Proving Temple's hypothesis for ¹A₁, ³A₁ and ³B₂ in HeH₄⁴⁺ (regular pentagon, R = 2 bohr)

Two electrons move in the continuum around fixed nuclei: He, H(1), H(2), H(3) and H(4) go round a regular pentagon of side R, where R = 2. In atomic units Ĥ = h₁ + h₂ + 1/r₁₂, with h = −∇²/2 − 2/r_He − 1/r_H(1) − 1/r_H(2) − 1/r_H(3) − 1/r_H(4). Energies omit the nuclear repulsion, 3·1/2 + 2·2/2 + 3·1/3.236 + 2·2/3.236 ≈ 5.663. The point group is C2v, with He at (0, 0, 1.42), H(1) at (0, 1.62, 0.24) and H(2) at (0, 1.00, −1.66) and the others placed by symmetry. In each of the sectors ¹A₁ (totally symmetric), ³A₁ and ³B₂ (transforming like y), the levels are E₀ ≤ E₁ ≤ …, with each multiplet counted once. How much repulsion must a bound on E₁ keep for Temple's inequality to bound E₀?

Bounds are rounded outwards (lower ones and ρ down, upper ones up). Gaps and widths come from the printed numbers, and the gaps are rounded up.

For a normalized ψ of K symmetrized correlated Gaussians, λ = ⟨Ĥ⟩ is an upper bound and r = (Ĥ − λ)ψ is the residual. If λ < ρ ≤ E₁, then (Ĥ − E₀)(Ĥ − ρ) ≥ 0, which gives Temple's E₀ ≥ λ − ‖r‖²/(ρ − λ). Even with half its kinetic energy, h is certified to stay above −6.8. So with T the electrons' kinetic energy and any s > 0, Ĥ + c ≥ (T + s)/2 for c = 13.6 + s/2. Dividing the product by Ĥ + c discounts the residual's short wavelengths, and gives the weighted bound E₀ ≥ λ − μ(ρ + c)/(ρ − λ) for a certified μ ≥ 2⟨r|(T + s)⁻¹|r⟩. Both norms are rounded up far enough to cover the rounding of λ.

The states of h below −0.96 are counted by the eigenvalues above 1 of its Birman–Schwinger kernel. Expanding that in 1925 Sturmians, with a bound on the rest, shows that eigenvalue number 24 is at most 0.976, so there are only 23: 10×a₁ + 6×b₂ + 5×b₁ + 2×a₂. Gaussian orbitals |i⟩ approximate those, and 2×b₁ + a₂ + 3×a₁ + 2×b₂ more, marked °, allow for correlation. Bounds on their residuals prove h ≥ Σ eᵢ|i⟩⟨i| − 0.96(1 − P), where P projects on all 31. These are the main ones used below, with their radius about the centre of charge, their mean inverse distance from each kind of centre (which shows where they sit) and their e:

orbital | √⟨r²⟩ | ⟨1/r_He⟩ | ⟨1/r_H(1)⟩ | ⟨1/r_H(2)⟩ | e
1a₁ | 1.55 | 1.92 | 0.53 | 0.33 | −3.659
2a₁ | 1.78 | 0.57 | 0.56 | 0.69 | −2.717
1b₂ | 1.91 | 0.51 | 0.77 | 0.47 | −2.510
3a₁ | 2.13 | 0.54 | 0.61 | 0.64 | −2.138
2b₂ | 2.3 | 0.43 | 0.46 | 0.72 | −1.914
4a₁ | 2.5 | 0.55 | 0.49 | 0.38 | −1.762
5a₁ | 2.8 | 0.53 | 0.41 | 0.32 | −1.520
3b₂ | 2.8 | 0.49 | 0.48 | 0.40 | −1.365
7a₁ | 3.1 | 0.38 | 0.39 | 0.44 | −1.257
8a₁ | 4.0 | 0.34 | 0.30 | 0.33 | −1.090
5b₂ | 4.3 | 0.28 | 0.28 | 0.32 | −1.025
11a₁° | 3.0 | 1.17 | 0.51 | 0.33 | −0.834
12a₁° | 2.7 | 0.96 | 0.47 | 0.47 | −0.657
8b₂° | 3.4 | 0.50 | 0.38 | 0.72 | −0.429

Without repulsion a configuration has its bare energy, the sum of its e. A state with an electron outside P is only known to lie above −3.659 − 0.96 = −4.619, a ceiling on every bound from these orbitals. Bazley's projection restores part of the repulsion: by Cauchy–Schwarz, 1/r₁₂ is at least the operator that is (Q r₁₂ Q)⁻¹ on a set Q of configurations and 0 elsewhere, so that replacement lowers every level. A bound is set either by an eigenvalue of the matrix inside Q or by something left outside. Q starts from the lowest two configurations. Each later step adds the lowest one outside if that holds the bound down, and otherwise the one that gains most at that step. The first few give a certificate: with their bare energies D on a diagonal and a rounded matrix M ≥ Q r₁₂ Q, completing squares in D + M⁻¹ − x leaves as many negative ones as there are eigenvalues below x. That is done with the exact M⁻¹ and shown rounded, without terms under 0.0005, and rounding M and x can leave it a little below the table's row for the same configurations. The conclusions use each table's last row, and not these short certificates. Each table also shows how far below λ the two bounds on E₀ fall with that ρ, rounded up.

¹A₁ has 13·14/2 (a₁⊗a₁) + 8·9/2 (b₂⊗b₂) + 7·8/2 (b₁⊗b₁) + 3·4/2 (a₂⊗a₂) = 161 configurations. With K = 256 (120 s), λ = −6.316921, ‖r‖² = 0.0795, s = 2, c = 14.6 and μ = 5.93×10⁻⁶.

added to Q | its bare energy | ρ set by | ρ | ρ − λ | Temple gap | weighted gap
nothing |  | 1a₁ 2a₁ | −6.376 | −0.059079 | no bound | no bound
(1a₁)² | −3.659 − 3.659 = −7.318 | 1a₁ 2a₁ | −6.376 | −0.059079 | no bound | no bound
1a₁ 2a₁ | −3.659 − 2.717 = −6.376 | Q's matrix | −5.916 | 0.400921 | 0.199 | 0.000129
1a₁ 3a₁ | −3.659 − 2.138 = −5.797 | Q's matrix | −5.907 | 0.409921 | 0.194 | 0.000126
1a₁ 4a₁ | −3.659 − 1.762 = −5.421 | Q's matrix | −5.903 | 0.413921 | 0.193 | 0.000125
1a₁ 5a₁ | −3.659 − 1.520 = −5.179 | Q's matrix | −5.899 | 0.417921 | 0.191 | 0.000124
1a₁ 11a₁° | −3.659 − 0.834 = −4.493 | Q's matrix | −5.895 | 0.421921 | 0.189 | 0.000123
all 161 |  | Q's matrix | −5.869 | 0.447921 | 0.178 | 0.000116

In this order it takes two configurations to lift ρ above λ. For the first three, with x = −5.907:

rows of M | rows of M⁻¹, to four decimals | diagonal of D + M⁻¹ − x
1.160  −0.330  −0.158 | 0.9160  0.1472  0.0881 | −0.4950
−0.330  2.415  −0.605 | 0.1472  0.4628  0.1143 | −0.0062
−0.158  −0.605  2.653 | 0.0881  0.1143  0.4082 | 0.5182

The quadratic form is about 0.518(v₃ + 0.170v₁ + 0.221v₂)² − 0.510(v₁ − 0.251v₂)² + 0.0006v₂². Outside Q nothing is below (2a₁)² at −5.434, so E₁ ≥ −5.907.

³A₁ has 13·12/2 (a₁⊗a₁) + 8·7/2 (b₂⊗b₂) + 7·6/2 (b₁⊗b₁) + 3·2/2 (a₂⊗a₂) = 130 configurations. With K = 256 (120 s), λ = −5.960249, ‖r‖² = 0.0854, s = 5, c = 16.1 and μ = 6.10×10⁻⁶.

added to Q | its bare energy | ρ set by | ρ | ρ − λ | Temple gap | weighted gap
nothing |  | 1a₁ 3a₁ | −5.797 | 0.163249 | 0.524 | 0.000385
1a₁ 2a₁ | −3.659 − 2.717 = −6.376 | 1a₁ 3a₁ | −5.797 | 0.163249 | 0.524 | 0.000385
1a₁ 3a₁ | −3.659 − 2.138 = −5.797 | 1a₁ 4a₁ | −5.421 | 0.539249 | 0.159 | 0.000121
1a₁ 4a₁ | −3.659 − 1.762 = −5.421 | Q's matrix | −5.407 | 0.553249 | 0.155 | 0.000118
1a₁ 7a₁ | −3.659 − 1.257 = −4.916 | Q's matrix | −5.399 | 0.561249 | 0.153 | 0.000117
1a₁ 12a₁° | −3.659 − 0.657 = −4.316 | Q's matrix | −5.395 | 0.565249 | 0.152 | 0.000116
1a₁ 8a₁ | −3.659 − 1.090 = −4.749 | Q's matrix | −5.392 | 0.568249 | 0.151 | 0.000115
all 130 |  | Q's matrix | −5.380 | 0.580249 | 0.148 | 0.000113

Dropping the repulsion already gives ρ > λ. For the first three, with x = −5.409:

rows of M | rows of M⁻¹, to four decimals | diagonal of D + M⁻¹ − x
2.61  −0.50  −0.33 | 0.4036  0.0728  0.0517 | −0.5634
−0.50  2.73  0.06 | 0.0728  0.3796  0.0005 | −0.0084
−0.33  0.06  2.49 | 0.0517  0.0005  0.4085 | 0.3965

The quadratic form is about −0.563(v₁ − 0.129v₂ − 0.092v₃)² + 0.401(v₃ + 0.018v₂)² + 0.0009v₂². Outside Q nothing is below 1a₁ 5a₁ at −5.179, so E₁ ≥ −5.409, against the table's −5.407.

³B₂ has 13·8 (a₁⊗b₂) + 7·3 (b₁⊗a₂) = 125 configurations. With K = 256 (120 s), λ = −5.707319, ‖r‖² = 0.0963, s = 5, c = 16.1 and μ = 8.31×10⁻⁶.

added to Q | its bare energy | ρ set by | ρ | ρ − λ | Temple gap | weighted gap
nothing |  | 1a₁ 2b₂ | −5.573 | 0.134319 | 0.717 | 0.000652
1a₁ 1b₂ | −3.659 − 2.510 = −6.169 | 1a₁ 2b₂ | −5.573 | 0.134319 | 0.717 | 0.000652
1a₁ 2b₂ | −3.659 − 1.914 = −5.573 | 2a₁ 1b₂ | −5.227 | 0.480319 | 0.201 | 0.000189
2a₁ 1b₂ | −2.717 − 2.510 = −5.227 | Q's matrix | −5.217 | 0.490319 | 0.197 | 0.000185
1a₁ 5b₂ | −3.659 − 1.025 = −4.684 | Q's matrix | −5.213 | 0.494319 | 0.195 | 0.000184
1a₁ 3b₂ | −3.659 − 1.365 = −5.024 | Q's matrix | −5.209 | 0.498319 | 0.194 | 0.000182
1a₁ 8b₂° | −3.659 − 0.429 = −4.088 | Q's matrix | −5.207 | 0.500319 | 0.193 | 0.000181
all 125 |  | Q's matrix | −5.193 | 0.514319 | 0.188 | 0.000177

Dropping the repulsion already gives ρ > λ. For the first three, with x = −5.219:

rows of M | rows of M⁻¹, to four decimals | diagonal of D + M⁻¹ − x
2.37  −0.42  −0.12 | 0.4340  0.0622  0.0199 | −0.5160
−0.42  2.95  −0.06 | 0.0622  0.3480  0.0101 | −0.0060
−0.12  −0.06  2.81 | 0.0199  0.0101  0.3569 | 0.3489

The quadratic form is about −0.516(v₁ − 0.121v₂ − 0.038v₃)² + 0.350(v₃ + 0.036v₂)² + 0.0011v₂². Outside Q nothing is below 1a₁ 3b₂ at −5.024, so E₁ ≥ −5.219, against the table's −5.217.

Below, E₀ is enclosed by λ and the smallest gap. Separate Ritz calculations bound E₁ from above. The width of E₀'s enclosure is given relative to the ionization energy (the ion's ground energy, from a separate trial function, less this level's upper bound: −3.657 + 6.316 = 2.659 for ¹A₁, −3.657 + 5.960 = 2.303 for ³A₁, −3.657 + 5.707 = 2.050 for ³B₂).

sector | leading configurations of E₀ → E₁ (uncertified) | E₀ | width | E₁ | E₁ − E₀
¹A₁ | (1a₁)² (82%) → 1a₁ 2a₁ (73%) | [−6.317037, −6.316921] | 0.0044% | [−5.869, −5.829] | [0.447, 0.489]
³A₁ | 1a₁ 2a₁ (97%) → 1a₁ 3a₁ (96%) | [−5.960362, −5.960249] | 0.0049% | [−5.38, −5.363] | [0.580, 0.598]
³B₂ | 1a₁ 1b₂ (97%) → 1a₁ 2b₂ (94%) | [−5.707496, −5.707319] | 0.0086% | [−5.193, −5.179] | [0.514, 0.529]

The lowest triplet is ³A₁, as the same methods give ³B₂ ≥ −5.707496, ³B₁ ≥ −5.175 and ³A₂ ≥ −4.767.